A two-dimensional donor in a magnetic field and a parabolic dot, with a flux line: moment bounds

In effective atomic units H = ½(p + A)² + (9/32)r² − 1/r in the continuum plane, with A_φ = r + (1/3)/r and no spin. Enclose E, the lowest level that goes as e^(imφ) with m = 0 and vanishes at the origin.

Bounds are rounded outwards (lower ones down, upper ones up). Gaps and percentages come from the printed numbers.

The radial potential is (1/18)/r² − 1/r + 1/3 + 0.78125r². Without the charge, the lowest radial function is g = r^(1/3) exp(−0.625r²), at 2. Write E = 2 − b. Then b > 0, and dropping the r² term gives b ≤ 179/75.

The true radial function ψ is positive, so μⱼ = ∫rʲgψ dr are moments of a positive measure. Testing the equation against rʲg gives (b + 1.25j)μⱼ₊₁ = μⱼ + ½j(j + 2/3)μⱼ₋₁. From μ₀ = 1,
  μ₁ = 1/b
  μ₂ = (μ₁ + (5/6)μ₀)/(b + 1.25) = (12 + 10b)/[3b(5 + 4b)]
  μ₃ = (μ₂ + (8/3)μ₁)/(b + 2.5) = (104 + 84b)/[3b(5 + 4b)(5 + 2b)]
  μ₄ = (μ₃ + (11/2)μ₂)/(b + 3.75) = (1736 + 1964b + 440b²)/[3b(5 + 4b)(5 + 2b)(15 + 4b)]
  μ₅ = (μ₄ + (28/3)μ₃)/(b + 5) = (48888 + 52820b + 10728b²)/[9b(5 + 4b)(5 + 2b)(15 + 4b)(5 + b)]
  μ₆ = (μ₅ + (85/6)μ₄)/(b + 6.25) = (1671152 + 2175800b + 750792b² + 74800b³)/[9b(5 + 4b)(5 + 2b)(15 + 4b)(5 + b)(25 + 4b)]

So every Hankel determinant of the moments is positive. Each is cleared of positive factors here, and solved within the interval left so far.
  μ₀μ₂ − μ₁²: −3 + 2b² > 0, so b ≥ 1.2247.
  μ₁μ₃ − μ₂²: 210 + 255b + 7b² − 50b³ > 0, which gains nothing at this precision.
  3×3, from μ₀ to μ₄: 51750 − 142875b − 467700b² − 263100b³ + 113360b⁴ + 123088b⁵ + 22400b⁶ > 0, so b ≥ 1.6113.
  3×3, from μ₁ to μ₅: 23994000 + 76844250b + 86284425b² + 29145975b³ − 16108120b⁴ − 15878276b⁵ − 4444360b⁶ − 417600b⁷ > 0, so b ≤ 1.7687.

To illustrate, take b a little off the final result. At b = 1.69, μ₁ to μ₆ are 0.591716, 0.484711, 0.492272, 0.580548, 0.773556 and 1.13325, and the matrix from μ₀ has pivots 1.00, 0.135, 0.0319 and −0.0036. At b = 1.72, μ₁ to μ₇ are 0.581395, 0.476340, 0.480267, 0.566752, 0.751376, 1.10168 and 1.74937, and the matrix from μ₁ has pivots 0.581, 0.0900, 0.0211 and −0.029. So both are excluded.

Exact root isolation continues this, with abs(b) taken at the last upper bound:
last moment | degree in b | b ≥ | b ≤ | gap/abs(b) | seconds
μ₂ | 2 | 1.2 | 2.4 | 0.70 | <0.001
μ₃ | 3 | 1.2 | 2.4 | 0.70 | <0.001
μ₄ | 6 | 1.61 | 2.39 | 0.46 | 0.002
μ₅ | 7 | 1.61 | 1.77 | 0.094 | 0.003
μ₆ | 12 | 1.692 | 1.769 | 0.045 | 0.007
μ₇ | 14 | 1.692 | 1.710 | 0.011 | 0.007
μ₈ | 20 | 1.7028 | 1.7097 | 0.0040 | 0.01
μ₉ | 22 | 1.7028 | 1.7046 | 0.0011 | 0.02
μ₁₀ | 30 | 1.70391 | 1.70452 | 3.6e-4 | 0.03
μ₁₁ | 33 | 1.70391 | 1.70407 | 9.4e-5 | 0.05
μ₁₂ | 42 | 1.704016 | 1.704068 | 3.1e-5 | 0.1
μ₁₃ | 45 | 1.704016 | 1.704030 | 8.2e-6 | 0.1
μ₁₄ | 56 | 1.7040251 | 1.7040294 | 2.5e-6 | 0.2
So 0.2959706 ≤ E ≤ 0.2959749. First-order theory gives b ≈ √1.25·Γ(5/6)/Γ(4/3) ≈ 1.413, which understates the binding by 17%.